Matching powers in a factorization for a sextic double well

(a) A particle on the line has H = −d²/dx² + V with V = x⁶/4 + 3x³/2 − 3x²/2 (ħ²/2m = 1). E₀ is its lowest energy. Choose the factorization so as to cancel as much of V as possible. Does it give E₀ exactly?
(b) As in (a), with V = x⁶ + 3x³ − 3x².
(c) As in (a), with V = 4x⁶ + 6x³ − 6x².

Bounds are rounded outwards (lower ones down, upper ones up). Percentages come from the rounded numbers as printed.

(a) For real W(x), integrating ‖ψ′ + Wψ‖² by parts gives H = A†A + U, with A = d/dx + W and U = V + W′ − W². As A†A ≥ 0, E₀ ≥ inf U, and a number lies under U if the difference can be written with no negative term. Take W = ax³ + bx² + kx + s, and cancel the coefficients in U of
  x⁶: 1/4 − a² = 0, take a = 1/2
  x⁵: −2ab = −b = 0, so b = 0
  x⁴: −2ak − b² = −k = 0, so k = 0
  x³: −2as − 2bk + 3/2 = 3/2 − s = 0, so s = 3/2

With W = x³/2 + 3/2,
  W′ = 3x²/2 and W² = x⁶/4 + 3x³/2 + 9/4
  U = −9/4
is constant. A annihilates χ = exp(−∫W), and χ = e^(−x⁴/8 − 3x/2) has finite energy. So E₀ = −9/4 exactly.

For comparison: take ψ = φ = e^(−3(x + 4/3)²/2), so that ψ′/φ = −3x − 4. Averaging over the normalized φ², x is Gaussian with mean −4/3 and variance 1/6, so ⟨x⟩ = −4/3, ⟨x²⟩ = 35/18, ⟨x³⟩ = −82/27 and ⟨x⁶⟩ = 92213/5832. Then
  kinetic = ⟨9x² + 24x + 16⟩ = 35/2 − 32 + 16 = 3/2
  potential = ⟨x⁶/4 + 3x³/2 − 3x²/2⟩ = 92213/23328 − 41/9 − 35/12 = −82099/23328
and E₀ ≤ 3/2 − 82099/23328 < −2.019. That is too high by 6.5% of the zero-point energy (3.55).

(b) Take W = ax³ + bx² + kx + s, and cancel the coefficients in U of
  x⁶: 1 − a² = 0, take a = 1
  x⁵: −2ab = −2b = 0, so b = 0
  x⁴: −2ak − b² = −2k = 0, so k = 0
  x³: −2as − 2bk + 3 = 3 − 2s = 0, so s = 3/2

With W = x³ + 3/2,
  W′ = 3x² and W² = x⁶ + 3x³ + 9/4
  U = −9/4
is constant. A annihilates χ = exp(−∫W), and χ = e^(−x⁴/4 − 3x/2) has finite energy. So E₀ = −9/4 exactly.

For comparison: take ψ = φ = e^(−2(x + 1)²), so that ψ′/φ = −4x − 4. Averaging over the normalized φ², x is Gaussian with mean −1 and variance 1/8, so ⟨x⟩ = −1, ⟨x²⟩ = 9/8, ⟨x³⟩ = −11/8 and ⟨x⁶⟩ = 1847/512. Then
  kinetic = ⟨16x² + 32x + 16⟩ = 18 − 32 + 16 = 2
  potential = ⟨x⁶ + 3x³ − 3x²⟩ = 1847/512 − 33/8 − 27/8 = −1993/512
and E₀ ≤ 2 − 1993/512 = −969/512 < −1.89. That is too high by 7.8% of the zero-point energy (4.59).

(c) Take W = ax³ + bx² + kx + s, and cancel the coefficients in U of
  x⁶: 4 − a² = 0, take a = 2
  x⁵: −2ab = −4b = 0, so b = 0
  x⁴: −2ak − b² = −4k = 0, so k = 0
  x³: −2as − 2bk + 6 = 6 − 4s = 0, so s = 3/2

With W = 2x³ + 3/2,
  W′ = 6x² and W² = 4x⁶ + 6x³ + 9/4
  U = −9/4
is constant. A annihilates χ = exp(−∫W), and χ = e^(−x⁴/2 − 3x/2) has finite energy. So E₀ = −9/4 exactly.

For comparison: take ψ = φ = e^(−3(x + 3/4)²), so that ψ′/φ = −6x − 9/2. Averaging over the normalized φ², x is Gaussian with mean −3/4 and variance 1/12, so ⟨x⟩ = −3/4, ⟨x²⟩ = 31/48, ⟨x³⟩ = −39/64 and ⟨x⁶⟩ = 27941/36864. Then
  kinetic = ⟨36x² + 54x + 81/4⟩ = 93/4 − 81/2 + 81/4 = 3
  potential = ⟨4x⁶ + 6x³ − 6x²⟩ = 27941/9216 − 117/32 − 31/8 = −41467/9216
and E₀ ≤ 3 − 41467/9216 = −13819/9216 < −1.49. That is too high by 13% of the zero-point energy (5.97).